Levels of the one-dimensional well 1/(1 + x⁶), from integrals of the potential

On the whole line, H = −d²/dx² − g v(x), with v = 1/(1 + x⁶). Write its levels as −κ², with κ₁ > κ₂ > …. Bound κ₁ for g = 0.25, 0.8, 2.1, 4, 8 and 20, using only integrals of v and its derivatives. Relative errors are in brackets.

Bounds are rounded outwards (lower ones down, upper ones up). Percentages come from the printed numbers.

The Faddeev–Zakharov trace identities say that Σκ = I₁ + m₀, Σκ³ = I₃ − 3m₂, Σκ⁵ = I₅ + 5m₄ and Σκ⁷ = I₇ − 7m₆. The I are the Korteweg–de Vries integrals below, and mₙ = −∫₀^∞ kⁿ ln|t(k)| dk/π, where t is the transmission amplitude. Since |t| ≤ 1, the mₙ are moments of a positive measure, and dropping them gives bounds that alternate in direction.

Here v′ = −6x⁵/(1 + x⁶)² and v″ = 6x⁴(12x⁶/(1 + x⁶) − 5)/(1 + x⁶)². Over the whole line, and enclosed in interval arithmetic,
∫v ≈ 2.094395
∫v² ≈ 1.745329
∫v³ ≈ 1.59988515
∫v⁴ ≈ 1.511003
∫v′² ≈ 2.036217
∫vv′² ≈ 1.102951
∫v″² = 21π/4 ≈ 16.4933614

I₁ = (1/4)∫gv ≈ 0.5235988g
I₃ = (3/16)∫g²v² ≈ 0.3272492g²
I₅ = (5/32)∫(g³v³ − g²v′²/2) ≈ 0.2499821g³ − 0.1590795g²
I₇ = (35/256)∫(g⁴v⁴ − 2g³vv′² + g²v″²/5) ≈ 0.2065824g⁴ − 0.3015882g³ + 0.4509904g²

For g ≤ 2.1 there is exactly one level: I₁ > 0 requires one, a wall at x = 0 removes at most one, and a validated node count finds none on either side of it. So κ₁ lies above I₁ and I₅^(1/5) (if I₅ > 0), and below I₃^(1/3) and I₇^(1/7). Cauchy–Schwarz does better: m₂² ≤ m₀m₄ raises the lower bound, and m₄² ≤ m₂m₆ lowers the upper one. Errors are measured from the middle of the node count's interval.
- g = 0.25: the four integrals are about 0.130900, 0.0204531, −0.00603650 and 0.0242815. So κ₁ is above 0.130 (41%), and below 0.274 (24%) and 0.588 (165%). Cauchy–Schwarz leaves 0.156 (30%) to 0.265 (19%), and node counting gives 0.2218 < κ₁ < 0.2219.
- g = 0.8: the four integrals are about 0.418879, 0.209439, 0.0261800 and 0.218837. So κ₁ is above 0.418 (27%) and 0.482 (15%), and below 0.594 (4.4%) and 0.805 (42%). Cauchy–Schwarz leaves 0.532 (6.5%) to 0.587 (3.2%), and node counting gives 0.5687 < κ₁ < 0.5688.
- g = 2.1: the four integrals are about 1.09956, 1.44317, 1.61354 and 3.21349. So κ₁ is above 1.099 (2.0%) and 1.100 (1.9%), and below 1.1301 (0.81%) and 1.182 (5.4%). Cauchy–Schwarz leaves 1.1152 (0.52%) to 1.1232 (0.20%), and node counting gives 1.12097 < κ₁ < 1.12098.

With any number of levels, κ₁³ ≤ I₃, κ₁⁷ ≤ I₇ and κ₁² ≥ I₅/I₃. If κ₁³ has to exceed I₃/2, then κ₁⁵ + (I₃ − κ₁³)^(5/3) ≥ I₅ is stronger.
- g = 4: the four integrals are about 2.09440, 5.23599, 13.4536 and 40.7993. So κ₁ is below 1.737 (3.0%) and 1.699 (0.73%), and above 1.602 (5.0%) and 1.672 (0.87%). As I₁ exceeds the best upper bound, there are at least two levels. Node counting gives 1.6867 < κ₁ < 1.6868, and numerically κ ≈ 1.687 and 0.6616, whose cubes make up 97% of I₃.
- g = 8: the four integrals are about 4.18879, 20.9439, 117.810 and 720.612. So κ₁ is below 2.76 (8.6%) and 2.561 (0.80%), and above 2.37 (6.7%) and 2.5363 (0.18%). As I₁ exceeds the best upper bound, there are at least two levels. Node counting gives 2.54076 < κ₁ < 2.54077, and numerically κ ≈ 2.541, 1.651 and 0.0001416, whose cubes make up 99.8% of I₃.
- g = 20: the four integrals are about 10.4720, 130.900, 1936.23 and 30820.9. So κ₁ is below 5.08 (20%) and 4.38 (3.7%), and above 3.84 (9.1%). As I₁ exceeds twice the best upper bound, there are at least three levels. Node counting gives 4.225 < κ₁ < 4.226, and numerically κ ≈ 4.226, 3.499, 2.306 and 0.6389, whose cubes make up 99.9% of I₃.